Raising a lower bound a few operators at a time: 6 electrons in 5 orbitals of allylamine with its C2–H7 bond stretched to 1.65 Å

Allylamine (C₃H₇N, SMILES C=CCN, with its heavy atoms numbered from the left), with its C2–H7 bond stretched from 1.08 to 1.65 Å. Bond lengths in Å: C2–C3 1.50. We keep 6 electrons in 5 atom-centred combinations of RHF/6-31G* orbitals, and freeze the other 26. They are 1 = sp(C2→C3), 2 = sp(C3→C2), 3 = sp(C2→H7), 4 = s(H7), 5 = sp(N).

Let a_p and b_p remove an up and a down electron from orbital p, and E_pq = a_p†a_q + b_p†b_q. Then H = Σ h_pq E_pq + ½ Σ (pq|rs) (E_pq E_rs − δ_qr E_ps) is defined by these rounded integrals, with h_pq = h_qp and (pq|rs) = (qp|rs) = (rs|pq). Any others are set to zero. That can drop small repulsion integrals, apart from their mean field, which we add to h. With that and the rounding, this H is only a model of the active space. Energies are in millihartree.
h11 = −2277, h22 = −2089, h33 = −2116, h44 = −1639, h55 = −2012, h12 = −488, h13 = −156, h14 = −20, h15 = −8, h23 = 16, h24 = −20, h25 = 81, h34 = −163, h35 = 10
(11|11) = 835, (11|22) = 513, (11|33) = 607, (11|44) = 287, (11|55) = 219, (22|22) = 805, (22|33) = 357, (22|44) = 216, (22|55) = 293, (33|33) = 715, (33|44) = 373, (33|55) = 189, (44|44) = 684, (44|55) = 157, (55|55) = 718
(12|12) = 15, (13|13) = 57, (14|14) = 2, (23|23) = 6, (25|25) = 3, (34|34) = 10
(11|12) = 24, (11|13) = 2, (11|14) = 10, (11|15) = −2, (11|24) = −4, (11|25) = 10, (11|34) = −28, (22|12) = 17, (22|14) = 7, (22|23) = −30, (22|24) = −8, (22|25) = 18, (22|34) = −10, (22|35) = −3, (33|12) = −2, (33|13) = 27, (33|14) = 2, (33|15) = −4, (33|23) = 21, (33|25) = 5, (33|34) = −14, (33|35) = 3, (44|13) = 21, (44|14) = −9, (44|15) = −2, (44|23) = 11, (44|24) = 4, (44|34) = −4, (55|12) = −4, (55|13) = 7, (55|14) = 2, (55|15) = −4, (55|23) = −6, (55|25) = −3, (55|35) = 2, (55|45) = 3
(12|23) = −3, (13|14) = −7, (13|24) = 2, (13|25) = −2, (13|34) = 4

E₀ is the lowest energy of this finite-basis H for N↑ = 3 up and N↓ = 3 down electrons. Write u_p = a_p†a_p and d_p = b_p†b_p for the occupations. ⟨H⟩ is linear in the moments, the expectation values of normal-ordered products, which make up the reduced density matrices (RDMs). As H is real, we can take the state to be real, so that a product and its adjoint have the same moment. We also average every state over exchanging up and down, so that ⟨d1⟩ = ⟨u1⟩ and so on. Minimizing ⟨H⟩ over all values of the moments that meet a chosen set of necessary conditions is a semidefinite program, and gives a lower bound (the variational 2-RDM method, or bootstrap).

The N-representability conditions that we impose are:
- Sum rules: ⟨(N↑ − 3)X⟩ = ⟨(N↓ − 3)X⟩ = 0, where X is 1, a_p†a_q or b_p†b_q.
- Box bounds: a product of occupations has a moment between 0 and 1, and any other moment is within ±0.5.
- ⟨A†A⟩ ≥ 0 for each single operator A that is a product of one or two creators or annihilators.
- The square O†O has ⟨O†O⟩ ≥ 0 for every real combination O of the operators in a chosen basis, so that their moment matrix ⟨A†B⟩ is positive semidefinite. It has a block for each way of changing N↑ and N↓, up to exchanging them: a†a (with b†b and 1), a†b, aa, ba, a†a†, a†b†, a and a†. Complete blocks give the P (pair), Q (hole pair) and G (particle–hole) conditions.

This H is small enough to diagonalize, so we do that first. To make a trial state, we take the main kets of the exact lowest state, and optimize and round their amplitudes. This trial state, which we don't normalize, gives an upper bound. In its kets, pq creates the singlet pair a_p†b_q† + a_q†b_p†, and pp creates a_p†b_p†.
ψ = 100|12 34 55⟩ + 89|11 34 55⟩ + 82|22 34 55⟩ + 70|11 44 55⟩ + 70|12 44 55⟩ + 66|12 33 55⟩ + 59|22 33 55⟩ + 55|11 33 55⟩ + 52|22 44 55⟩ + 14|15 22 34⟩ − 13|11 25 34⟩ − 12|11 24 55⟩ − 11|11 25 44⟩ + 11|15 22 44⟩ + 9|15 22 33⟩ − 8|11 25 33⟩ + 8|14 22 55⟩ − 7|24 33 55⟩ − 6|11 23 55⟩ − 5|14 33 55⟩ + 4|13 22 55⟩ + 4|23 44 55⟩ − 3|33 44 55⟩ + 2|13 44 55⟩
Its energy is U ≈ −8492.656, and its correlation energy, counted from the determinant of its most occupied natural orbitals, is 45. The orbitals hold 1.05, 0.97, 0.97, 1.02 and 1.98 electrons, each rounded separately. By the gap we mean U minus the lower bound, and by a gain or loss a rise or fall of the lower bound. We also solve with complete blocks beforehand, and use that bound and E₀ to judge our progress and decide when to stop.

We start with these operators in the basis:
Complete blocks: aa
The bound is then −9922.

At each step we look for single operators or small groups that would rule out the current minimizer, and shortlist them, mainly by cheap estimates that use ψ. We try each candidate by solving again, and keep the one that raises the bound most per operator. Those that we show or work through are picked afterwards: the winner, and a sample that favours large gains and violations. Choices are made before rounding, and ties or very near ties are broken arbitrarily. Gains, losses and computed bounds follow from the rounded gaps, so a very small gain or loss shows as zero. Moments, matrix entries, weights and other diagnostics are each rounded from unrounded values, so they can disagree in the last digits, or show as zero when small. Numbers are computed in floating point unless they are called proved. Proved bounds are rounded outwards, and the windows between them come from the printed numbers, as do percentages. By the minimizer we mean the optimal moments, taken near their analytic centre if they aren't unique.

Step 1. The gap is 1429. We try 24 candidates, and show 6.
The off-diagonal moments that lower the minimizer's energy most, relative to ψ, are ⟨a1†a3⟩ = 0.30 (0.04 in ψ; coefficient −624 in ⟨H⟩, counting every term with this moment), ⟨a2†a5⟩ = −0.42 (−0.07 in ψ; coefficient 324 in ⟨H⟩), ⟨d1a1†a2⟩ = −0.5 (0.26 in ψ; coefficient 96 in ⟨H⟩) and ⟨d2a2†a3⟩ = 0.5 (0.00 in ψ; coefficient −120 in ⟨H⟩).
Gains from some candidates: a1†b4 and a2†b4 → 48; a2†b2 and a3†b2 → 71; a1†a2† and a2†a5† → 79; a1†b1†, a1†b2† and a2†b1† → 43; a1†b1† and a2†b1† → 28; a1†b1† and a3†b3† → 57.
A larger group can help where its members can't. So when progress is slow, we may also add many of a block's operators at once, and repeatedly drop those that the certificate needs least. Of the groups along the way that are small enough for one step (never over 14) and keep over 15% of the gain that the pruning starts with, we take the one that gains most per operator. Blocks that are hardly violated or lack fewer than four operators are left out. A dash means that the operators added gain too little to be worth pruning, or that pruning left no such group.
block | lowest eigenvalue if complete | missing operators | gain from all | group left by pruning | its gain | per operator
a†a | −4.2 | 51 | 1419 | 1, u1, a1†a3, u2, u3, d1, b1†b3, b2†b1, d2, b2†b5, b3†b1, d3, b3†b4, d4 | 712 | 51
a†b | −2.5 | 25 | 1314 | a1†b2, a1†b3, a1†b4, a2†b1, a2†b2, a2†b3, a2†b4, a3†b1, a3†b2, a3†b3, a3†b4, a4†b1, a4†b2, a4†b3 | 918 | 66
ba | −2.9 | 25 | 645 | b1a1, b3a1, b1a2, b2a2, b3a2, b1a3, b3a3, b1a4 | 357 | 45
a†a† | −0.50 | 10 | 198 | a1†a3†, a1†a4†, a1†a5†, a2†a3†, a2†a4†, a2†a5†, a3†a5†, a4†a5† | 197 | 25
a†b† | −2.9 | 25 | 956 | a1†b1†, a2†b1†, a2†b2†, a2†b3†, a3†b3† | 268 | 54
a† | −0.49 | 5 | 189 | a1†, a2†, a3†, a4†, a5† | 189 | 38
We keep a1†b2, a1†b3, a1†b4, a2†b1, a2†b2, a2†b3, a2†b4, a3†b1, a3†b2, a3†b3, a3†b4, a4†b1, a4†b2 and a4†b3.

In tables, O combines the new operators, and perhaps some already in the basis, so that its square has a negative average at the minimizer.

Step 2, showing only what we keep:
step | gap | add | O | ⟨O†O⟩ | in ψ | gain
2 | 511 | a1†b1 | a1†b1 + 0.8 a1†b3 − 0.8 a1†b4 + 0.7 a4†b3 | −1.7 | 0.41 | 133

The dual solution is a certificate: it writes ⟨H⟩ as the bound plus nonnegative terms, such as weighted squares. A term's slack is its value in ψ, so the slacks add up to the gap and show where the bound, or ψ, falls short. In a tight certificate, an operator's square can therefore have a large weight only if the operator nearly annihilates ψ. A certificate's split into squares isn't unique, so squares that we quote in different places can come from different splits.

Step 3. The gap is 378. We try 18 candidates, and show 11.
Terms with most slack, taking at most one from each block: the square of a4a2 + 0.49 a3a2 − 0.46 a5a3 − 0.28 a5a4 + … with weight 140 has 86; the square of a2†b1 − 0.77 a1†b2 − 0.61 a2†b2 + 0.42 a4†b3 + … with weight 206 has 44; 72(0.5 + ⟨d2a2†a5⟩) has 33.
(a) The minimizer has ⟨d4a1†a4⟩ = 0.5 (0.01 in ψ; coefficient −36 in ⟨H⟩) and ⟨d4a2†a4⟩ = −0.5 (−0.02 in ψ; coefficient 16 in ⟨H⟩). For A = a4†b1, B = a4†b4 and C = a4†b2,
⟨A†A⟩ = ⟨u1⟩ − ⟨u1d4⟩ = 0.19
⟨A†B⟩ = ⟨a1†a4⟩ − ⟨d4a1†a4⟩ = −0.49, ⟨B†B⟩ = ⟨u4⟩ − ⟨u4d4⟩ = 0.49
⟨A†C⟩ = ⟨a1†a2⟩ − ⟨d4a1†a2⟩ = 0.21, ⟨B†C⟩ = ⟨a2†a4⟩ − ⟨d4a2†a4⟩ = 0.49, ⟨C†C⟩ = ⟨u2⟩ − ⟨u2d4⟩ = 0.23
So O = A + B − 0.9C has ⟨O†O⟩ = −1.4, against 0.39 in ψ.
Adding a4†b4 would constrain ⟨a3†b4†b3a4⟩, ⟨d4a1†a4⟩, ⟨d4a2†a4⟩, ⟨d4a3†a4⟩ and ⟨a1†b4†b1a4⟩, whose box-bound terms have slack 17 + 9 + 8 + 4 + 2 = 40. It gains 57.
(b) The minimizer has ⟨a1†b5†b2a3⟩ = 0.5 (0.00 in ψ; coefficient −8 in ⟨H⟩), ⟨u1⟩ = 0.50, ⟨u3⟩ = 0.50, ⟨u1d2⟩ = 0.41 and ⟨u3d5⟩ = 0.50. For O = a5†b3 + 0.9 a2†b1,
⟨O†O⟩ = [⟨u3⟩ − ⟨u3d5⟩] + 0.81[⟨u1⟩ − ⟨u1d2⟩] − 1.8⟨a1†b5†b2a3⟩ = 0.00 + 0.07 − 0.90 = −0.83, against 0.20 in ψ.
Adding a5†b3 would constrain ⟨d3a2†a5⟩, ⟨d3a3†a5⟩, ⟨a1†b5†b2a3⟩ and ⟨d3a1†a5⟩, whose box-bound terms have slack 9 + 6 + 4 + 3 = 22. It gains 25.
(c) The minimizer has ⟨d2a1†a5⟩ = −0.5 (0.03 in ψ; coefficient 0 in ⟨H⟩), ⟨d2a2†a5⟩ = −0.5 (−0.04 in ψ; coefficient 72 in ⟨H⟩), ⟨u2⟩ = 0.51, ⟨u2d2⟩ = 0.02, ⟨u2d5⟩ = 0.50 and ⟨d2a1†a2⟩ = 0.22. For O = a5†b2 − 0.8 a1†b2 − 0.6 a2†b2,
⟨O†O⟩ = [⟨u2⟩ − ⟨u2d5⟩] + 0.64[⟨u2⟩ − ⟨u1d2⟩] + 0.36[⟨u2⟩ − ⟨u2d2⟩] + 1.6⟨d2a1†a5⟩ + 1.2⟨d2a2†a5⟩ − 0.96⟨d2a1†a2⟩ = 0.01 + 0.06 + 0.18 − 0.80 − 0.60 − 0.21 = −1.36, against 0.01 in ψ.
Adding a5†b2 would constrain ⟨d2a2†a5⟩, ⟨d2a3†a5⟩ and ⟨d2a1†a5⟩, whose box-bound terms have slack 33 + 6 + 5 = 44. It gains 44.
Gains from other candidates: u2 and b5†b2 → 28; b2†b3 and b5†b3 → 51; a1†b5 → 2; a4†b5 → 4; a5†b2 and a5†b5 → 57; b2a2 and b5a2 → 24; a1†a2† and a1†a5† → 50; a2† and a5† → 56.
We keep a4†b4, which flips the spin in s(H7). The operator a4†b4 + a3†b4 puts an electron into the bonding combination of s(H7) and sp(C2→H7), φ4 + φ3 (where φ_p is orbital p), which already holds 0.96 up electrons. So its square averages to only 0.034 in ψ, against 0.34 for a4†b4 alone. The new certificate has a4†b4 in the square of a3†b4 − 0.89 a4†b3 + 0.65 a4†b4 − 0.14 a3†b3 + …, with weight 113, and its cross terms with a4†b4 supply all of the coefficient 20 of ⟨a3†b4†b3a4⟩ in ⟨H⟩.

Step 4. The gap is 321. We try 17 candidates.
Slack in each block or other part of the certificate, leaving out any that rounds to zero: box bounds 118, single operators 5, a†b 92, aa 106.
Off the diagonal, the energy is lowered most by ⟨a2†a5⟩ = −0.38 (−0.07 in ψ; coefficient 324 in ⟨H⟩), ⟨d2a2†a5⟩ = −0.5 (−0.04 in ψ; coefficient 72 in ⟨H⟩) and ⟨d1a2†a5⟩ = −0.5 (−0.03 in ψ; coefficient 40 in ⟨H⟩).
As a check, we then solve for each operator not yet in block a†b, with these gains: a1†b5 → 2; a2†b5 → 8; a3†b5 → 10; a4†b5 → 4; a5†b1 → 29; a5†b2 → 43; a5†b3 → 24; a5†b4 → 5; a5†b5 → 3.
The best of these is also the best of our candidates. We keep a5†b2, which moves an electron from sp(C3→C2) to sp(N) and flips its spin. To see why a5†b2 and a2†b2 go together, note that a5†b2|15 22 34⟩ = a2†b2|12 34 55⟩. These kets have amplitudes 14 and 100 in ψ, so they cancel in a5†b2 − 0.14 a2†b2. Its square averages to 0.00016 in ψ, against 0.0057 for a5†b2 alone. The new certificate has a5†b2 in the square of a5†b2 − 0.28 a2†b2 − 0.05 a1†b2 + 0.04 a3†b2, with weight 152, and its cross terms with a5†b2 supply all of the coefficient −12 of ⟨d2a3†a5⟩ in ⟨H⟩.

Step 5. The gap is 277.6. We try 14 candidates, and show 9.
Terms with most slack: the square of a4a2 + 0.47 a3a2 − 0.46 a5a3 − 0.35 a4a1 + … with weight 123 has 68; the square of a2†b1 − 0.74 a1†b2 − 0.52 a2†b2 + 0.4 a4†b3 + … with weight 201 has 39; 52(0.5 + ⟨d1a2†a5⟩) has 24.
(a) The minimizer has ⟨u3a2†a5⟩ = −0.44 (−0.03 in ψ; coefficient 20 in ⟨H⟩), ⟨u3⟩ = 0.51, ⟨u2u3⟩ = 0.39 and ⟨u3u5⟩ = 0.51. For O = b5†b3 − 0.9 b2†b3,
⟨O†O⟩ = [⟨u3⟩ − ⟨u3u5⟩] + 0.81[⟨u3⟩ − ⟨u2u3⟩] + 1.8⟨u3a2†a5⟩ = 0.00 + 0.10 − 0.79 = −0.69, against 0.14 in ψ.
Adding b2†b3 and b5†b3 gains 44.5.
(b) The minimizer has ⟨d1a2†a5⟩ = −0.5 (−0.03 in ψ; coefficient 40 in ⟨H⟩), ⟨d1a1†a5⟩ = −0.5 (0.04 in ψ; coefficient −8 in ⟨H⟩), ⟨u1⟩ = 0.5, ⟨u1d1⟩ = 0, ⟨u1d2⟩ = 0.41, ⟨u1d5⟩ = 0.50 and ⟨d1a1†a2⟩ = 0.20. For O = a5†b1 − 0.8 a2†b1 − 0.6 a1†b1,
⟨O†O⟩ = [⟨u1⟩ − ⟨u1d5⟩] + 0.64[⟨u1⟩ − ⟨u1d2⟩] + 0.36[⟨u1⟩ − ⟨u1d1⟩] + 1.6⟨d1a2†a5⟩ + 1.2⟨d1a1†a5⟩ − 0.96⟨d1a1†a2⟩ = 0.00 + 0.06 + 0.18 − 0.80 − 0.60 − 0.19 = −1.35, against less than 0.01 in ψ.
Adding a5†b1 gains 35.5.
(c) The minimizer has ⟨d5a2†a5⟩ = 0.47 (−0.07 in ψ; coefficient −12 in ⟨H⟩), ⟨a2†a5⟩ = −0.38 (−0.07 in ψ; coefficient 324 in ⟨H⟩), ⟨u2⟩ = 0.52, ⟨u5⟩ = 0.97, ⟨u2d5⟩ = 0.49 and ⟨u5d5⟩ = 0.94. For O = a5†b2 + a5†b5,
⟨O†O⟩ = [⟨u2⟩ − ⟨u2d5⟩] + [⟨u5⟩ − ⟨u5d5⟩] + 2[⟨a2†a5⟩ − ⟨d5a2†a5⟩] = 0.03 + 0.03 − 1.70 = −1.64, against 0.02 in ψ.
Adding a5†b5 gains 13.2.
Gains from other candidates: a1†b5 → 4.4; a2†b5 → 10.1; a5†b3 → 24.3; a1†a2† and a1†a5† → 46.6; a1†, a2† and a5† → 47.6; a2† and a5† → 47.4.
We keep a5†b1, which moves an electron from sp(C2→C3) to sp(N) and flips its spin. Since a5†b1 puts an electron into the nearly full sp(N), it nearly annihilates ψ, and its square averages to only 0.0050 there. The new certificate has a5†b1 in the square of a5†b1 + 0.86 a5†b2 − 0.7 a2†b1 + 0.11 a2†b3 + …, with weight 37, and its cross terms with a5†b1 supply all of the coefficient −8 of ⟨a1†b2†b5a3⟩ in ⟨H⟩.

If a square averages to −v at the minimizer, forcing it up to zero should raise the bound by about kv²/2, where k is its stiffness. A new operator often gains more than that, since it allows other squares too. One extra solve gives the stiffness of every square: 1/k = gᵀ(∇²Φ)⁻¹g, where g is the gradient of that average with respect to the independent moments, and Φ = −μ Σ log det is the interior-point solver's barrier, summed over the blocks and scalar inequalities, at the central path's point with μ = gap/200. These estimates can be a poor guide, so we leave them out at steps where box bounds account for much of the gap.

Step 6. The gap is 242.1. We try 13 candidates, and show 10.
(a) The minimizer has ⟨a2†a5⟩ = −0.37 (−0.07 in ψ; coefficient 324 in ⟨H⟩), ⟨u2⟩ = 0.51 and ⟨u5⟩ = 0.97. For O = a5† − 0.6 a2†,
⟨O†O⟩ = [1 − ⟨u5⟩] + 0.36[1 − ⟨u2⟩] + 1.2⟨a2†a5⟩ = 0.03 + 0.18 − 0.44 = −0.23, against 0.11 in ψ.
Adding a2† and a5† would give the enlarged matrix the lowest eigenvalue −0.18, whose eigenvector's square has stiffness 3700, which suggests a gain of 60. They gain 36.7.
(b) The minimizer has ⟨u1d2⟩ = 0.41 (0.29 in ψ), ⟨u1d5⟩ = 0.50 and ⟨d1a2†a5⟩ = 0.00. For O = a1†b2 + 0.6 a1†b5,
⟨O†O⟩ = [⟨u2⟩ − ⟨u1d2⟩] + 0.36[⟨u5⟩ − ⟨u1d5⟩] + 1.2[⟨a2†a5⟩ − ⟨d1a2†a5⟩] = 0.100 + 0.169 − 0.444 = −0.175, against 0.32 in ψ.
Adding a1†b5 would give eigenvalue −0.23 and stiffness 740, so we expect 20. It gains 46.6.
(c) The minimizer has ⟨a1†b5†b2a3⟩ = 0.5 (0.00 in ψ; coefficient −8 in ⟨H⟩), ⟨u1⟩ = 0.50, ⟨u3⟩ = 0.50 and ⟨u3d5⟩ = 0.50. For O = a5†b3 + 0.9 a2†b1,
⟨O†O⟩ = [⟨u3⟩ − ⟨u3d5⟩] + 0.81[⟨u1⟩ − ⟨u1d2⟩] − 1.8⟨a1†b5†b2a3⟩ = 0.00 + 0.07 − 0.90 = −0.83, against 0.20 in ψ.
Adding a5†b3 would give eigenvalue −0.81 and stiffness 62, so we expect 20. It gains 22.7.
Gains from other candidates: b2†b3 and b5†b3 → 37.2; a2†b5 → 13.5; a3†b5 → 3.1; a3†b5, a4†b5 and a5†b5 → 28.1; a5†b4 → 13.7; a1†a2† and a1†a5† → 37.2; a1†a2†, a1†a5† and a3†a5† → 48.2.
We keep a1†b5, which moves an electron from sp(N) to sp(C2→C3) and flips its spin.

Step 7. The gap is 195.5. We try 13 candidates, and show 9.
Off the diagonal, the energy is lowered most by ⟨a2†a5⟩ = −0.22 (−0.07 in ψ; coefficient 324 in ⟨H⟩), ⟨d3a2†a5⟩ = −0.5 (−0.03 in ψ; coefficient 20 in ⟨H⟩), ⟨u4a1†a3⟩ = −0.08 (0.01 in ψ; coefficient 84 in ⟨H⟩) and ⟨d5a2†a5⟩ = 0.49 (−0.07 in ψ; coefficient −12 in ⟨H⟩).
The minimizer has ⟨d4a1†a5⟩ = −0.5 (0.04 in ψ; coefficient −8 in ⟨H⟩), ⟨d4a2†a5⟩ = −0.5 (−0.04 in ψ; coefficient 0 in ⟨H⟩), ⟨u4⟩ = 0.51, ⟨u1d4⟩ = 0.32, ⟨u2d4⟩ = 0.27, ⟨u4d5⟩ = 0.51 and ⟨d4a1†a2⟩ = 0.21. For O = a5†b4 − 0.7 a1†b4 − 0.7 a2†b4,
⟨O†O⟩ = [⟨u4⟩ − ⟨u4d5⟩] + 0.49[⟨u4⟩ − ⟨u1d4⟩] + 0.49[⟨u4⟩ − ⟨u2d4⟩] + 1.4⟨d4a1†a5⟩ + 1.4⟨d4a2†a5⟩ − 0.98⟨d4a1†a2⟩ = 0.00 + 0.09 + 0.12 − 0.70 − 0.70 − 0.21 = −1.40, against 0.01 in ψ.
Adding a5†b4 would give eigenvalue −0.90 and stiffness 66, so we expect 27. It gains 14.1.
Other candidates:
add | lowest eigenvector of the enlarged matrix | eigenvalue −v | eigenvector's square in ψ | k | kv²/2 | gain
a3†b5 | 0.6 a3†b5 + 0.5 a1†b2 − 0.4 a3†b3 + 0.3 a3†b4 + … | −0.59 | 0.23 | 45 | 7.8 | 7.2
a4†b5 | 0.6 a4†b5 + 0.5 a4†b3 − 0.5 a4†b1 − 0.2 a4†b2 + … | −0.55 | 0.23 | 38 | 5.7 | 5.7
a5†b3 | 0.7 a5†b3 + 0.4 a2†b1 − 0.4 a2†b3 − 0.3 a3†b3 + … | −0.85 | 0.048 | 43 | 16 | 22.2
a5†b5 | 0.7 a5†b5 + 0.6 a5†b2 − 0.4 a2†b2 + 0.2 a5†b1 + … | −0.89 | 0.008 | 43 | 17 | 11.1
b3a3, b4a4 | 0.7 b4a4 − 0.7 b3a3 | −0.078 | 0.0026 | 9900 | 30 | 27.3
a2†b5†, a5†b2†, a5†b5† | 0.6 a5†b5† − 0.6 a2†b5† − 0.6 a5†b2† | −1.3 | 0.01 | 37 | 31 | 11.2
a3†b3†, a4†b3† | 0.9 a3†b3† + 0.4 a4†b3† | −0.092 | 0.026 | 9600 | 41 | 33.9
a3†b3†, a4†b4† | 0.7 a3†b3† − 0.7 a4†b4† | −0.093 | 0.0041 | 14000 | 61 | 33.4
We keep a5†b3, which moves an electron from sp(C2→H7) to sp(N) and flips its spin. Note that a5†b3|15 22 34⟩ = a2†b3|12 34 55⟩. These kets have amplitudes 14 and 100 in ψ, so they cancel in a5†b3 − 0.14 a2†b3. Its square averages to 0.000069 in ψ, against 0.0049 for a5†b3 alone. The new certificate has a5†b3 in the square of a5†b3 − 0.13 a5†b2 − 0.09 a2†b3 − 0.03 a3†b3 + …, with weight 184, and its cross terms with a5†b3 supply all of the coefficient 12 of ⟨d3a3†a5⟩ in ⟨H⟩.

Step 8. The gap is 173.3. We try 15 candidates, and show 8.
Slack by part: box bounds 26, single operators 24, a†b 87, aa 36.
add | eigenvector | −v | in ψ | k | kv²/2 | gain
a2†a3, a5†a3 | 0.8 a5†a3 − 0.7 a2†a3 | −0.25 | 0.075 | 520 | 16 | 13.9
a3†b5 | 0.8 a3†b2 − 0.4 a3†b1 + 0.4 a3†b5 + 0.2 a4†b1 + … | −0.077 | 0.045 | 1500 | 4.4 | 23.5
a4†b5 | 0.6 a4†b5 − 0.5 a4†b1 + 0.4 a4†b3 + 0.3 a4†b4 + … | −0.60 | 0.25 | 33 | 5.9 | 7.8
a5†b4 | 0.7 a5†b4 − 0.4 a1†b4 − 0.4 a2†b4 + 0.4 a3†b4 + … | −1.0 | 0.01 | 75 | 38 | 19.5
a5†b5 | 0.7 a5†b5 − 0.4 a5†b3 + 0.4 a5†b1 − 0.3 a2†b2 + … | −0.93 | 0.020 | 38 | 16 | 12.4
b3a3, b4a4 | 0.7 b4a4 − 0.7 b3a3 | −0.077 | 0.0029 | 10000 | 30 | 26.8
a3†b3†, a4†b4† | 0.7 a3†b3† − 0.7 a4†b4† | −0.094 | 0.0041 | 15000 | 66 | 33.8
a3†b4†, a4†b4† | 0.9 a4†b4† + 0.4 a3†b4† | −0.094 | 0.015 | 10000 | 44 | 35.3
We keep a3†b5, which moves an electron from sp(N) to sp(C2→H7) and flips its spin.

Step 9. The gap is 149.8. We try 13 candidates, and show 9.
Terms with most slack: the square of a1†b2 − 0.87 a2†b1 + 0.6 a2†b2 − 0.38 a4†b3 + … with weight 194 has 38; the square of a4a2 + 0.99 a3a1 + 0.69 a4a3 − 0.4 a4a1 + … with weight 75 has 29.
(a) The minimizer has ⟨d5a3†a5⟩ = −0.5 (0.00 in ψ; coefficient 8 in ⟨H⟩), ⟨u3⟩ = 0.52, ⟨u5⟩ = 0.97, ⟨u3d5⟩ = 0.50, ⟨u5d5⟩ = 0.94 and ⟨a3†a5⟩ = −0.01. For O = a5†b3 − a5†b5,
⟨O†O⟩ = [⟨u3⟩ − ⟨u3d5⟩] + [⟨u5⟩ − ⟨u5d5⟩] − 2[⟨a3†a5⟩ − ⟨d5a3†a5⟩] = 0.02 + 0.03 − 0.98 = −0.93, against 0.016 in ψ.
Adding a5†b5 would give eigenvalue −1.0 and stiffness 41, so we expect 21. It gains 14.8.
(b) The minimizer has ⟨u4d4⟩ = 0.01 (0.17 in ψ) and ⟨u3d3⟩ = 0.04 (0.15 in ψ). For A = a3†b3† and B = a4†b4†,
⟨A†A⟩ = 1 − 2⟨u3⟩ + ⟨u3d3⟩ = 0.01
⟨A†B⟩ = ⟨a3†b3†b4a4⟩ = 0.09, ⟨B†B⟩ = 1 − 2⟨u4⟩ + ⟨u4d4⟩ = 0
So O = A − B has ⟨O†O⟩ = −0.17, against 0.008 in ψ.
Adding a3†b3† and a4†b4† would give eigenvalue −0.085 and stiffness 15000, so we expect 54. They gain 27.9.
(c) The minimizer has ⟨d4a1†a5⟩ = −0.5 (0.04 in ψ; coefficient −8 in ⟨H⟩), ⟨d4a2†a5⟩ = −0.5 (−0.04 in ψ; coefficient 0 in ⟨H⟩), ⟨u4⟩ = 0.51, ⟨u1d4⟩ = 0.31, ⟨u2d4⟩ = 0.27, ⟨u4d5⟩ = 0.51 and ⟨d4a1†a2⟩ = 0.21. For O = a5†b4 − 0.7 a1†b4 − 0.7 a2†b4,
⟨O†O⟩ = [⟨u4⟩ − ⟨u4d5⟩] + 0.49[⟨u4⟩ − ⟨u1d4⟩] + 0.49[⟨u4⟩ − ⟨u2d4⟩] + 1.4⟨d4a1†a5⟩ + 1.4⟨d4a2†a5⟩ − 0.98⟨d4a1†a2⟩ = 0.00 + 0.10 + 0.12 − 0.70 − 0.70 − 0.21 = −1.39, against 0.01 in ψ.
Adding a5†b4 would give eigenvalue −1.0 and stiffness 83, so we expect 42. It gains 19.2.
Gains from other candidates: a2†b5 → 6.1; a4†b5 → 13.1; b3a3 and b4a4 → 16.6; a3†b3† and a3†b4† → 21.4; a3†b4† and a4†b4† → 30.5; a4†b3† and a4†b4† → 30.5.
We keep a5†b4, which moves an electron from s(H7) to sp(N) and flips its spin. Since a5†b4 puts an electron into the nearly full sp(N), it nearly annihilates ψ, and its square averages to only 0.0058 there. The new certificate has a5†b4 in the square of a5†b4 + 0.12 a5†b2 − 0.09 a5†b3 + 0.06 a5†b1 + …, with weight 142.

Step 10. The gap is 130.6. We try 14 candidates, and show 11.
(a) The minimizer has ⟨u4d4⟩ = 0.01 (0.17 in ψ). For A = a4†b4† and B = a3†b4†,
⟨A†A⟩ = 1 − 2⟨u4⟩ + ⟨u4d4⟩ = 0
⟨A†B⟩ = −⟨a3†a4⟩ + ⟨d4a3†a4⟩ = −0.21, ⟨B†B⟩ = 1 − ⟨u3⟩ − ⟨u4⟩ + ⟨u3d4⟩ = 0.40
So O = A + 0.4B has ⟨O†O⟩ = −0.10, against 0.024 in ψ.
Adding a3†b4† and a4†b4† would give eigenvalue −0.091 and stiffness 9500, so we expect 39. They gain 33.4.
(b) The minimizer has ⟨u1u3⟩ = 0.080 (0.25 in ψ), ⟨u3a1†a2⟩ = 0.179 (0.24 in ψ; coefficient −8 in ⟨H⟩), ⟨u1⟩ = 0.510, ⟨u2⟩ = 0.50, ⟨u3⟩ = 0.517, ⟨u2u3⟩ = 0.44 and ⟨a1†a2⟩ = 0.422. For O = a1†a3† + 0.5 a2†a3†,
⟨O†O⟩ = [1 − ⟨u1⟩ − ⟨u3⟩ + ⟨u1u3⟩] + 0.25[1 − ⟨u2⟩ − ⟨u3⟩ + ⟨u2u3⟩] + [⟨u3a1†a2⟩ − ⟨a1†a2⟩] = 0.053 + 0.106 − 0.243 = −0.084, against 0.055 in ψ.
Adding a1†a3† and a2†a3† would give eigenvalue −0.067 and stiffness 4800, so we expect 11. They gain 8.2.
(c) The minimizer has ⟨a2†b5†b2a5⟩ = −0.5 (0.00 in ψ; coefficient 6 in ⟨H⟩) and ⟨u2u5⟩ = 0.47. For O = a5†a2 + b5†b2,
⟨O†O⟩ = 2[⟨u2⟩ − ⟨u2u5⟩] + 2⟨a2†b5†b2a5⟩ = 0.06 − 1.00 = −0.94, against 0.031 in ψ.
Adding a5†a2 and b5†b2 would give eigenvalue −0.47 and stiffness 69, so we expect 7.6. They gain 2.9.
Gains from other candidates: a2†b5 → 6.5; a5†b5 → 5.6; b3a3 and b4a4 → 14.8; a2†b2† and a5†b5† → 3.0; a2†b5† and a5†b2† → 3.0; a3†b3† and a4†b3† → 23.3; a3†b3† and a4†b4† → 27.7; a4†b3† and a4†b4† → 33.4.
We keep a3†b4† and a4†b4†. The operator a3†b4† + a4†b4† puts an electron into the bonding combination of sp(C2→H7) and s(H7), φ3 + φ4, which already holds 0.96 up electrons. So its square averages to only 0.041 in ψ, against 0.34 for a3†b4† alone. The new certificate has a3†b4† in the square of a4†b4† + 0.55 a3†b4†, with weight 477, and its cross terms with a3†b4† supply −528 of the coefficient −652 of ⟨a3†a4⟩ in ⟨H⟩.

Step 11. The gap is 97.2. We try 29 candidates, and show 8.
Terms with most slack: the square of a1†b2 − 0.8 a2†b1 − 0.62 a1†b1 + 0.29 a2†b2 + … with weight 253 has 27; the square of a3a1 + 0.94 a4a2 + 0.71 a4a3 − 0.45 a4a1 + … with weight 83 has 25.
Off the diagonal, the energy is lowered most by ⟨a2†a5⟩ = −0.14 (−0.07 in ψ; coefficient 324 in ⟨H⟩), ⟨u4a1†a3⟩ = −0.09 (0.01 in ψ; coefficient 84 in ⟨H⟩) and ⟨a1†b3†b1a3⟩ = −0.05 (0.00 in ψ; coefficient 114 in ⟨H⟩).
add | eigenvector | −v | in ψ | k | kv²/2 | gain
a2†a5, a5†a2, b5†b2 | 0.7 b5†b2 + 0.6 a5†a2 + 0.3 a2†a5 | −0.59 | 0.072 | 88 | 15 | 5.1
a5†a2, b2†b5, b5†b2 | 0.7 a5†a2 + 0.6 b5†b2 + 0.3 b2†b5 | −0.59 | 0.072 | 88 | 15 | 5.1
a2†b5 | 0.7 a5†b2 − 0.6 a2†b5 − 0.3 a1†b5 − 0.1 a2†b2 + … | −0.40 | 0.044 | 110 | 8.8 | 7.5
a4†b5 | 0.6 a3†b1 + 0.4 a4†b5 + 0.4 a3†b5 + 0.3 a4†b2 + … | −0.060 | 0.021 | 620 | 1.1 | 3.2
a5†b5 | 0.7 a5†b5 − 0.6 a2†b2 − 0.2 a1†b1 − 0.2 a5†b1 + … | −0.45 | 0.043 | 28 | 2.8 | 6.7
a1†a3†, a2†a3† | 0.9 a1†a3† + 0.5 a2†a3† | −0.060 | 0.038 | 6200 | 11 | 9.3
a2†b2†, a5†b5† | 0.7 a5†b5† + 0.7 a2†b2† + … | −0.47 | 0.11 | 87 | 10 | 3.3
a5†b4† | 0.7 a5†b4† − 0.6 a4†b4† − 0.3 a3†b4† | −0.053 | 0.0028 | 350 | 0.5 | 1.3
We keep a2†b5, which moves an electron from sp(N) to sp(C3→C2) and flips its spin. The operator a2†b5 + a1†b5 puts an electron into the bonding combination of sp(C3→C2) and sp(C2→C3), φ2 + φ1, which already holds 0.99 up electrons. So its square averages to only 0.015 in ψ, against 0.51 for a2†b5 alone.

Step 12. The gap is 89.7. We try 29 candidates, and show 9.
Slack by part: box bounds 3, single operators 2, a†b 49, aa 34, a†b† 2.
(a) The minimizer has ⟨u1u3⟩ = 0.103 (0.25 in ψ), ⟨u1⟩ = 0.524, ⟨u2⟩ = 0.50, ⟨u3⟩ = 0.518, ⟨u2u3⟩ = 0.41, ⟨a1†a2⟩ = 0.441 and ⟨u3a1†a2⟩ = 0.202. For O = a1†a3† + 0.5 a2†a3†,
⟨O†O⟩ = [1 − ⟨u1⟩ − ⟨u3⟩ + ⟨u1u3⟩] + 0.25[1 − ⟨u2⟩ − ⟨u3⟩ + ⟨u2u3⟩] + [⟨u3a1†a2⟩ − ⟨a1†a2⟩] = 0.061 + 0.098 − 0.239 = −0.080, against 0.055 in ψ.
Adding a1†a3† and a2†a3† would give eigenvalue −0.062 and stiffness 6200, so we expect 12. They gain 9.4.
(b) The minimizer has ⟨u1d1⟩ = 0.103 (0.24 in ψ), ⟨u1d2⟩ = 0.38 and ⟨d1a1†a2⟩ = 0.239. For O = a1†b1† + 0.5 a1†b2†,
⟨O†O⟩ = [1 − 2⟨u1⟩ + ⟨u1d1⟩] + 0.25[1 − ⟨u1⟩ − ⟨u2⟩ + ⟨u1d2⟩] + [⟨d1a1†a2⟩ − ⟨a1†a2⟩] = 0.055 + 0.089 − 0.202 = −0.058, against 0.030 in ψ.
Adding a1†b1† and a1†b2† would give eigenvalue −0.047 and stiffness 7300, so we expect 8.1. They gain 9.7, and separately they gain 0.4 and 0.1.
(c) The minimizer has ⟨u3d3⟩ = 0.109 (0.15 in ψ), ⟨u4⟩ = 0.50, ⟨u3d4⟩ = 0.37, ⟨a3†a4⟩ = 0.419 and ⟨d3a3†a4⟩ = 0.215. For O = a3†b3† + 0.5 a3†b4†,
⟨O†O⟩ = [1 − 2⟨u3⟩ + ⟨u3d3⟩] + 0.25[1 − ⟨u3⟩ − ⟨u4⟩ + ⟨u3d4⟩] + [⟨d3a3†a4⟩ − ⟨a3†a4⟩] = 0.073 + 0.088 − 0.204 = −0.043, against 0.019 in ψ.
Adding a3†b3† would give eigenvalue −0.036 and stiffness 7300, so we expect 4.7. It gains 5.1.
Gains from other candidates: a5†a2 and b5†b2 → 2.8; a5†b5 → 3.2; a1†a4†, a2†a4† and a3†a4† → 11.1; a2†b5† and a5†b2† → 2.9; a3†b5† → 0.1; a4†b5† → 0.1.
We keep a3†b3†, which puts a pair into sp(C2→H7). The operator a3†b3† + a3†b4† puts an electron into the bonding combination of sp(C2→H7) and s(H7), φ3 + φ4, which already holds 0.96 down electrons. So its square averages to only 0.034 in ψ, against 0.17 for a3†b3† alone. The new certificate has a3†b3† in the square of a3†b3† + 0.4 a3†b4† − 0.29 a4†b4†, with weight 245, and its cross terms with a3†b3† supply −195 of the coefficient −652 of ⟨a3†a4⟩ in ⟨H⟩.

Step 13. The gap is 84.6. We try 31 candidates, and show 11.
(a) The minimizer has ⟨a2†b5†b2a5⟩ = −0.5 (0.00 in ψ; coefficient 6 in ⟨H⟩), ⟨u2⟩ = 0.50, ⟨u5⟩ = 0.95 and ⟨u2d5⟩ = 0.48. For O = a2†b5† + a5†b2†,
⟨O†O⟩ = 2[1 − ⟨u2⟩ − ⟨u5⟩ + ⟨u2d5⟩] + 2⟨a2†b5†b2a5⟩ = 0.06 − 1.00 = −0.94, against 0.020 in ψ.
Adding a2†b5† and a5†b2† would give eigenvalue −0.47 and stiffness 98, so we expect 11. They gain 3.0, and separately they gain 0.1 and 0.1.
(b) The minimizer has ⟨u2d2⟩ = 0.082 (0.20 in ψ), ⟨u1⟩ = 0.53, ⟨u2⟩ = 0.497, ⟨u1d2⟩ = 0.38, ⟨a1†a2⟩ = 0.451 and ⟨d2a1†a2⟩ = 0.214. For O = a2†b2† + 0.6 a1†b2†,
⟨O†O⟩ = [1 − 2⟨u2⟩ + ⟨u2d2⟩] + 0.36[1 − ⟨u1⟩ − ⟨u2⟩ + ⟨u1d2⟩] + 1.2[⟨d2a1†a2⟩ − ⟨a1†a2⟩] = 0.088 + 0.127 − 0.284 = −0.069, against 0.026 in ψ.
Adding a1†b2† and a2†b2† would give eigenvalue −0.055 and stiffness 10000, so we expect 15. They gain 20.2, and separately they gain 0.1 and 0.5.
(c) The minimizer has ⟨u5d5⟩ = 0.91 (0.98 in ψ) and ⟨u3⟩ = 0.511 (0.487 in ψ). For A = a5†b5†, B = a3†b3† and C = a3†b4†,
⟨A†A⟩ = 1 − 2⟨u5⟩ + ⟨u5d5⟩ = 0
⟨A†B⟩ = ⟨a3†b3†b5a5⟩ = −0.006, ⟨B†B⟩ = 1 − 2⟨u3⟩ + ⟨u3d3⟩ = 0.110
⟨A†C⟩ = ⟨a3†b4†b5a5⟩ = −0.006, ⟨B†C⟩ = −⟨a3†a4⟩ + ⟨d3a3†a4⟩ = −0.196, ⟨C†C⟩ = 1 − ⟨u3⟩ − ⟨u4⟩ + ⟨u3d4⟩ = 0.349
So O = A + 0.9B + 0.5C has ⟨O†O⟩ = −0.017, against 0.010 in ψ.
Adding a5†b5† would give eigenvalue −0.0083 and stiffness 130, so we expect less than 0.1. It gains 0.0.
Gains from other candidates: a5†a2 and b5†b2 → 2.7; a4†b5 → 4.8; a5†b5 → 3.1; b2a1 and b2a2 → 4.6; a1†a3† and a2†a3† → 11.0; a1†b1† and a2†b2† → 13.4; a2†b1† and a2†b2† → 19.9; a5†b4† → 0.2.
We keep a1†b2† and a2†b2†. The operator a1†b2† + a2†b2† puts an electron into the bonding combination of sp(C2→C3) and sp(C3→C2), φ1 + φ2, which already holds 0.99 up electrons. So its square averages to only 0.0043 in ψ, against 0.28 for a1†b2† alone. The new certificate has a1†b2† in the square of a2†b2† + 0.74 a1†b2† + 0.12 a3†b3† + 0.07 a3†b4† + …, with weight 479, and its cross terms with a1†b2† supply −714 of the coefficient −1952 of ⟨a1†a2⟩ in ⟨H⟩.

Step 14. The gap is 64.4. We try 27 candidates, and show 8.
Slack by part: box bounds 3, single operators 2, a†b 24, aa 28, a†b† 7.
Terms with most slack: the square of a4a2 + 0.92 a3a1 + 0.78 a4a3 − 0.53 a4a1 + … with weight 95 has 19; the square of a1†b2 + 0.52 a2†b2 + 0.33 a2†b3 + 0.32 a4†b1 + … with weight 423 has 9; the square of a2†b2† + 0.73 a1†b2† + 0.33 a3†b4† + 0.31 a3†b3† + … with weight 426 has 4.1.
(a) The minimizer has ⟨u1u3⟩ = 0.137 (0.25 in ψ), ⟨u1⟩ = 0.526, ⟨u2⟩ = 0.49, ⟨u3⟩ = 0.505, ⟨u2u3⟩ = 0.37, ⟨a1†a2⟩ = 0.461 and ⟨u3a1†a2⟩ = 0.217. For O = a1†a3† + 0.6 a2†a3†,
⟨O†O⟩ = [1 − ⟨u1⟩ − ⟨u3⟩ + ⟨u1u3⟩] + 0.36[1 − ⟨u2⟩ − ⟨u3⟩ + ⟨u2u3⟩] + 1.2[⟨u3a1†a2⟩ − ⟨a1†a2⟩] = 0.106 + 0.135 − 0.293 = −0.052, against 0.034 in ψ.
Adding a1†a3† and a2†a3† would give eigenvalue −0.038 and stiffness 10000, so we expect 7.2. They gain 7.6.
(b) The minimizer has ⟨u4a2†a5⟩ = 0.03 (−0.04 in ψ; coefficient 0 in ⟨H⟩) and ⟨u2u4⟩ = 0.13 (0.24 in ψ). For A = a2†a4†, B = a4†a5†, C = a1†a4† and D = a3†a4†,
⟨A†A⟩ = 1 − ⟨u2⟩ − ⟨u4⟩ + ⟨u2u4⟩ = 0.14
⟨A†B⟩ = ⟨a2†a5⟩ − ⟨u4a2†a5⟩ = −0.13, ⟨B†B⟩ = 1 − ⟨u4⟩ − ⟨u5⟩ + ⟨u4u5⟩ = 0
⟨A†C⟩ = −⟨a1†a2⟩ + ⟨u4a1†a2⟩ = −0.24, ⟨B†C⟩ = ⟨a1†a5⟩ − ⟨u4a1†a5⟩ = −0.04, ⟨C†C⟩ = 1 − ⟨u1⟩ − ⟨u4⟩ + ⟨u1u4⟩ = 0.36
⟨A†D⟩ = −⟨a2†a3⟩ + ⟨u4a2†a3⟩ = −0.04, ⟨B†D⟩ = ⟨a3†a5⟩ − ⟨u4a3†a5⟩ = 0.02, ⟨C†D⟩ = −⟨a1†a3⟩ + ⟨u4a1†a3⟩ = −0.12, ⟨D†D⟩ = 1 − ⟨u3⟩ − ⟨u4⟩ + ⟨u3u4⟩ = 0.00
So O = A + 0.9B + 0.7C + 0.6D has ⟨O†O⟩ = −0.43, against 0.017 in ψ.
Adding a1†a4†, a2†a4†, a3†a4† and a4†a5† would give eigenvalue −0.17 and stiffness 790, so we expect 11. They gain 17.9.
(c) The minimizer has ⟨a2†b5†b2a5⟩ = −0.5 (0.00 in ψ; coefficient 6 in ⟨H⟩), ⟨u5⟩ = 0.98, ⟨u2d2⟩ = 0.16 and ⟨u5d5⟩ = 0.96. For O = a5†b5 − 0.7 a2†b2,
⟨O†O⟩ = [⟨u5⟩ − ⟨u5d5⟩] + 0.49[⟨u2⟩ − ⟨u2d2⟩] + 1.4⟨a2†b5†b2a5⟩ = 0.02 + 0.16 − 0.70 = −0.52, against 0.16 in ψ.
Adding a5†b5 would give eigenvalue −0.45 and stiffness 26, so we expect 2.6. It gains 3.5.
Gains from other candidates: a5†a2 and b5†b2 → 2.8; a4†b5 → 2.0; a1†a4†, a2†a4† and a3†a4† → 9.8; a2†b5† and a5†b2† → 3.7; a4†b5† → 0.1.
We keep a1†a4†, a2†a4†, a3†a4† and a4†a5†. Note that a1†a4†|12 34 55⟩ = −a2†a4†|11 34 55⟩. These kets have amplitudes 100 and 89 in ψ, so they cancel in a1†a4† + 1.1 a2†a4†. Its square averages to 0.010 in ψ, against 0.24 for a1†a4† alone. The new certificate has a2†a4† in the square of a2†a4† + 0.72 a1†a4† + 0.22 a4†a5† + 0.08 a3†a4†, with weight 221, and its cross terms with a2†a4† supply −319 of the coefficient −1952 of ⟨a1†a2⟩ in ⟨H⟩.

Step 15. The gap is 46.5. We try 29 candidates, and show 8.
Terms with most slack: the square of a1†b2 + 0.63 a2†b2 + 0.43 a2†b3 − 0.43 a1†b4 + … with weight 323 has 7; the square of a4a2 − 0.66 a4a1 − 0.15 a5a4 + 0.1 a3a1 + … with weight 242 has 7.
(a) The minimizer has ⟨a2†b5†b2a5⟩ = −0.5 (0.00 in ψ; coefficient 6 in ⟨H⟩), ⟨u2⟩ = 0.49 and ⟨u2u5⟩ = 0.48. For O = a5†a2 + b5†b2,
⟨O†O⟩ = 2[⟨u2⟩ − ⟨u2u5⟩] + 2⟨a2†b5†b2a5⟩ = 0.02 − 1.00 = −0.98, against 0.03 in ψ.
Adding a5†a2 and b5†b2 would give eigenvalue −0.49 and stiffness 170, so we expect 20. They gain 2.9.
(b) The minimizer has ⟨u5⟩ = 0.99, ⟨u2d2⟩ = 0.16 and ⟨u5d5⟩ = 0.98. For O = a5†b5 − 0.7 a2†b2,
⟨O†O⟩ = [⟨u5⟩ − ⟨u5d5⟩] + 0.49[⟨u2⟩ − ⟨u2d2⟩] + 1.4⟨a2†b5†b2a5⟩ = 0.01 + 0.16 − 0.70 = −0.53, against 0.16 in ψ.
Adding a5†b5 would give eigenvalue −0.45 and stiffness 20, so we expect 2.0. It gains 3.5.
(c) The minimizer has ⟨u1a4†a5⟩ = −0.06 (0.00 in ψ; coefficient 0 in ⟨H⟩) and ⟨a1†a5†a4a2⟩ = −0.04 (0.00 in ψ; coefficient 0 in ⟨H⟩). For A = a1†a5†, B = a2†a4† and C = a1†a4†,
⟨A†A⟩ = 1 − ⟨u1⟩ − ⟨u5⟩ + ⟨u1u5⟩ = 0.00
⟨A†B⟩ = ⟨a1†a5†a4a2⟩ = −0.038, ⟨B†B⟩ = 1 − ⟨u2⟩ − ⟨u4⟩ + ⟨u2u4⟩ = 0.17
⟨A†C⟩ = −⟨a4†a5⟩ + ⟨u1a4†a5⟩ = −0.05, ⟨B†C⟩ = −⟨a1†a2⟩ + ⟨u4a1†a2⟩ = −0.24, ⟨C†C⟩ = 1 − ⟨u1⟩ − ⟨u4⟩ + ⟨u1u4⟩ = 0.32
So O = A + 0.8B + 0.6C has ⟨O†O⟩ = −0.13, against 0.013 in ψ.
Adding a1†a5† would give eigenvalue −0.064 and stiffness 430, so we expect 0.9. It gains 0.7.
Gains from other candidates: b3a4 and b4a4 → 1.6; a2†a5† → 0.6; a1†b1† → 1.4; a2†b5† and a5†b2† → 3.5; a5†b4† → 0.2.
We keep a5†b5, which flips the spin in sp(N). Note that a5†b5|15 22 34⟩ = a2†b5|12 34 55⟩. These kets have amplitudes 14 and 100 in ψ, so they cancel in a5†b5 − 0.14 a2†b5. Its square averages to 0.00009 in ψ, against 0.011 for a5†b5 alone. The new certificate has a5†b5 in the square of a5†b2 + 0.71 a5†b4 − 0.68 a5†b5 + 0.27 a2†b2 + 0.1 a2†b5 + …, with weight 16, and its cross terms with a5†b5 supply all of the coefficient 6 of ⟨a2†b5†b2a5⟩ in ⟨H⟩.

Step 16. The gap is 43.0. We try 30 candidates, and show 9.
Off the diagonal, the energy is lowered most by ⟨a1†a3⟩ = 0.048 (0.039 in ψ; coefficient −624 in ⟨H⟩), ⟨a1†b3†b1a3⟩ = −0.028 (0.000 in ψ; coefficient 114 in ⟨H⟩), ⟨a2†a5⟩ = −0.079 (−0.073 in ψ; coefficient 324 in ⟨H⟩) and ⟨a1†b1†b3a3⟩ = −0.016 (0.000 in ψ; coefficient 114 in ⟨H⟩).
add | eigenvector | −v | in ψ | k | kv²/2 | gain
a5†a3, a5†a4 | 0.7 a5†a3 − 0.7 a5†a4 | −0.021 | 0.0003 | 4100 | 0.9 | 0.7
b3a4, b4a4 | 0.8 b4a4 − 0.5 b3a4 | −0.011 | 0.0022 | 15000 | 0.9 | 1.3
a1†a5† | 0.7 a1†a5† + 0.5 a2†a4† + 0.4 a1†a4† − 0.2 a4†a5† + … | −0.059 | 0.0052 | 450 | 0.8 | 0.7
a2†a5† | 0.7 a2†a5† − 0.5 a2†a4† − 0.4 a1†a4† − 0.09 a4†a5† + … | −0.080 | 0.0042 | 280 | 0.9 | 0.7
a1†b1† | 0.8 a1†b1† + 0.4 a1†b2† + 0.3 a3†b3† + 0.2 a3†b4† + … | −0.015 | 0.0061 | 12000 | 1.4 | 2.0
a1†b3† | 0.8 a3†b3† − 0.6 a4†b4† + 0.1 a1†b3† + 0.1 a3†b4† + … | −0.0030 | 0.0041 | 180000 | 0.8 | 0.9
a2†b1† | 0.7 a2†b1† − 0.6 a1†b2† − 0.3 a3†b4† − 0.2 a3†b3† + … | −0.0082 | 0.00073 | 8000 | 0.3 | 1.1
a3†b1† | 0.8 a3†b3† + 0.5 a3†b4† − 0.2 a2†b2† + 0.2 a3†b1† + … | −0.0064 | 0.0040 | 67000 | 1.4 | 1.7
a3†b2† | 0.8 a3†b3† + 0.4 a3†b4† − 0.2 a2†b2† − 0.1 a3†b2† + … | −0.0031 | 0.0024 | 130000 | 0.6 | 0.8
We keep a1†b1†, which puts a pair into sp(C2→C3). Note that a1†b1†|22 34 55⟩ = −a1†b2†|12 34 55⟩. These kets have amplitudes 82 and 100 in ψ, so they cancel in a1†b1† + 0.82 a1†b2†. Its square averages to 0.0018 in ψ, against 0.19 for a1†b1† alone. The new certificate has a1†b1† in the square of a1†b1† + 0.56 a1†b2† + 0.17 a3†b3† − 0.17 a2†b2† + …, with weight 226, and its cross terms with a1†b1† supply 75 of the coefficient 114 of ⟨a1†b1†b3a3⟩ in ⟨H⟩.

Step 17. The gap is 41.0. We try 30 candidates, and show 7.
Gains from some candidates: b5†b3 and b5†b4 → 0.6; a4†b5 → 0.8; a1†a3† → 0.6; a1†a5† → 0.7; a1†b3† and a3†b1† → 2.2; a1†b4† → 1.4; a3†b1† → 1.1.
We again try pruning whole blocks.
block | lowest eigenvalue if complete | missing operators | gain from all | group left by pruning | its gain | per operator
a†a | −0.21 | 51 | 38.1 | u1, u3, u4, b1†b2, b2†b1, d2, b2†b5, d4 | 22.0 | 2.8
ba | −0.015 | 25 | 4.5 | b3a4, b4a4 | 1.0 | 0.50
a†a† | −0.14 | 6 | 2.6 | – | – | –
a†b† | −0.014 | 19 | 4.7 | a1†b3†, a3†b1† | 2.2 | 1.1
We keep u1, u3, u4, b1†b2, b2†b1, d2, b2†b5 and d4.

At step 16 we also tried adding many operators at once and pruning them, but got no better small group. With 42 operators added, the bound is −8511.69 and the gap is 19.03. We stop here to keep the program small.

To judge what completing one block would gain, we can add up kv²/2 over the negative eigenvectors that it would have at the last minimizer:
block | lowest eigenvalue | Σ kv²/2 | gain
a†a | −0.14 | 14 | 16.16
a†b | −0.0034 | 0.01 | 0.35
ba | −0.022 | 2.7 | 4.32
a†a† | −0.12 | 3.3 | 5.31
a†b† | −0.013 | 0.12 | 4.26
Completing every block, which gives all of P, Q and G, would leave a gap of 1.415. Adding the T1 and T2 conditions as well, ⟨O†O + OO†⟩ ≥ 0 for every cubic O, would leave 0.548.

To see which of the first 16 choices still matter, we take each out of the final basis in turn:
operators | gain when added | loss if removed now
a1†b2, a1†b3, a1†b4, a2†b1, a2†b2, a2†b3, a2†b4, a3†b1, a3†b2, a3†b3, a3†b4, a4†b1, a4†b2, a4†b3 | 918 | 692
a1†b1 | 133 | 97.7
a4†b4 | 57 | 22.7
a5†b2 | 43 | 26.0
a5†b1 | 35.5 | 9.84
a1†b5 | 46.6 | 0.31
a5†b3 | 22.2 | 16.7
a3†b5 | 23.5 | 3.75
a5†b4 | 19.2 | 8.40
a3†b4†, a4†b4† | 33.4 | 14.2
a2†b5 | 7.5 | 3.52
a3†b3† | 5.1 | 1.10
a1†b2†, a2†b2† | 20.2 | 4.91
a1†a4†, a2†a4†, a3†a4†, a4†a5† | 17.9 | 16.0
a5†b5 | 3.5 | 3.06
a1†b1† | 2.0 | 4.02

The sum-of-squares certificate for the conditions that we chose, rounded to rational numbers and verified in exact arithmetic, proves E₀ ≥ −8511.69. These are some of its main squares:
weight | operator | slack
768 | d2 − 0.51 u3 + 0.49 b1†b2 − 0.47 b2†b1 + … | 4.1
498 | a4†b4† + 0.64 a3†b4† + 0.2 a1†b1† − 0.1 a2†b2† + … | 0.8
470 | a3†b4 + 0.46 a4†b4 − 0.22 a3†b3 + 0.15 a1†b4 + … | 1.0
240 | a1†b1† + 0.71 a1†b2† − 0.07 a2†b2† − 0.06 a3†b4† + … | 0.7
235 | a4†b1 − 0.77 a4†b2 + 0.41 a1†b4 + 0.33 a2†b4 + … | 2.9
226 | a2†b1 − 0.64 a2†b2 + 0.37 a1†b1 − 0.2 a1†b2 + … | 0.6

With the trial state, we have proved −8511.69 ≤ E₀ ≤ −8492.65, a window of 19.04, or 42% of ψ's correlation energy. Our earlier diagonalization gave E₀ ≈ −8493.20, so the lower bound is off by 18.49 and the upper by 0.55.